A lower bound from overlapping impurity models for 2-phenylbutadiene in the Hubbard model

The molecule is C₁₀H₁₀, with the SMILES C=CC(=C)c1ccccc1. Its 10 carbons, numbered in that order, have one π orbital each, and the 10 bonds are 1–2–3–4, 5–6–7–8–9–10, 3–5 and 5–10. The Hamiltonian is H = −t Σ hᵢⱼ + U Σ nᵢ↑nᵢ↓, where hᵢⱼ = Σσ (c†ᵢσ cⱼσ + h.c.) hops along a bond. Here t = 1 and U = 1.5, so energies are in units of t.

We bound E₀, the lowest energy of this finite lattice model with 10 π electrons, by writing H as small impurity models plus free electrons.

Bounds are rounded outwards (lower ones down, upper ones up). Gaps and their percentages come from the printed numbers.

The Hückel levels are ±2.214, ±1.675, ±1 (twice) and ±0.539, so 10 free electrons close a shell below a gap of 1.078. The best determinant found gives −9.107 and a Lanczos vector of spin 0 over 63,504 determinants gives E₀ ≤ −9.549. The difference, 0.442, serves as the correlation energy.

Let P be the spin-summed density matrix of free electrons at a temperature τ. For τ = 0.3, the best of seven tried for single atoms, the chemical potential is 0.00 and the occupations, each rounded from its full value, are over 1.99, 1.99, 1.93 (×2), 1.72, 0.28, 0.07 (×2), 0.01 and under 0.01. In P, atom i is tied to just one other orbital, its bath fᵢ ∝ Σ Pᵢⱼcⱼ over j ≠ i. Since 1.5n↑n↓ = 0.75(n − 1)² + 0.75(n − 1), we take from H, for each atom, the two-orbital piece 0.75(nᵢ − 1)² − vΣσ(c†ᵢσfᵢσ + h.c.), with fᵢ normalized. What remains has no interaction, and the lowest energies of all the parts add up to a lower bound, although the fᵢ overlap. A piece's lowest energy is 0.375 − √(0.140625 + 4v²). Below, fᵢ is row i of 100P, rounded and without its smallest entries, for the first of the equivalent atoms; v is tuned; and the slack is the piece's mean in the symmetry-averaged trial state less its bound.

atoms | fᵢ ∝ | v | energy ≥ | slack
1 | 81c₂ − 25c₄ − 10c₅ | 0.32 | −0.3668 | 0.022
2 | 81c₁ + 46c₃ − 8c₆ − 8c₁₀ + 5c₈ | 0.53 | −0.7494 | 0.022
3 | 71c₄ + 46c₂ + 41c₅ − 5c₇ − 5c₉ | 0.49 | −0.6743 | 0.038
4 | 71c₃ − 25c₁ − 15c₆ − 15c₁₀ + 10c₈ | 0.19 | −0.1589 | 0.056
5 | 58c₆ + 58c₁₀ + 41c₃ − 25c₈ − 10c₁ | 0.52 | −0.7306 | 0.032
6, 10 | 66c₇ + 58c₅ − 27c₉ − 15c₄ − 8c₂ | 0.43 | −0.5633 | 0.032
7, 9 | 66c₆ + 63c₈ − 27c₁₀ − 5c₃ | 0.59 | −0.8632 | 0.020
8 | 63c₇ + 63c₉ − 25c₅ + 10c₄ + 5c₂ | 0.37 | −0.4546 | 0.039

The 10 pieces add up to at least −5.9876. H's one-body matrix less theirs has eigenvalues e = ±1.1980, ±0.6851, ±0.1127, ±0.0037 and ±0.0003, and the remainder is Σ e(n − 1) over those orbitals. With 10 electrons Σ e(n − 1) is at least −4.000, so E₀ ≥ −4 − 5.9876 = −9.9876. The 10 pieces' slacks add up to 0.313, which is 71% of the 0.4386 between this and the upper bound. The pieces take so much hopping that the gap at the Fermi level shrinks from 1.078 to almost nothing in the remainder.

With P unrounded, τ sets how far the baths reach. A piece can also be a bond with its baths (orthogonalized to it and each other), any one-body terms and tuned shares of U. Each bound is found and verified in about 0.1 s for atoms and 0.5 s for bonds, and gaps are shares of the correlation energy.

τ | neighbours' share of Σ Pᵢⱼ², i ≠ j | E₀ ≥ from 10 atoms | gap | E₀ ≥ from 10 bonds | gap
0.1 | 87% | −10.048 | 113% | −9.660 | 25%
0.2 | 89% | −10.003 | 103% | −9.663 | 26%
0.3 | 91% | −9.964 | 94% | −9.664 | 26%
0.5 | 96% | −9.993 | 100% | −9.660 | 25%
0.7 | 98% | −10.099 | 124% | −9.660 | 25%
1 | 99% | −10.263 | 162% | −9.687 | 31%
2 | 99.9% | −10.478 | 210% | −9.740 | 43%

At τ = 0.7, the 12 connected triples with their baths (up to six orbitals, 29 s) give E₀ ≥ −9.595, a gap of 10%. Without baths, the bounds and gaps are −12.858 (749%) for atoms, −11.677 (481%) for bonds, −10.467 (208%) for triples and −9.825 (62%) for connected sets of four. At best, −9.595 ≤ E₀ ≤ −9.549. At other U, the best of those temperatures give:

U | best determinant | E₀ ≤ | τ | E₀ ≥ from atoms | gap | τ | E₀ ≥ from bonds | gap
0.5 | −11.6072 | −11.6565 | 0.2 | −11.7204 | 130% | 0.1 | −11.6693 | 26%
1 | −10.357 | −10.554 | 0.3 | −10.773 | 111% | 0.1 | −10.604 | 25%
2 | −7.881 | −8.640 | 0.5 | −9.255 | 81% | 0.7 | −8.796 | 21%
4 | −4.658 | −5.902 | 1 | −7.095 | 96% | 1 | −6.192 | 23%
8 | −2.454 | −3.332 | 2 | −4.534 | 137% | 2 | −3.607 | 31%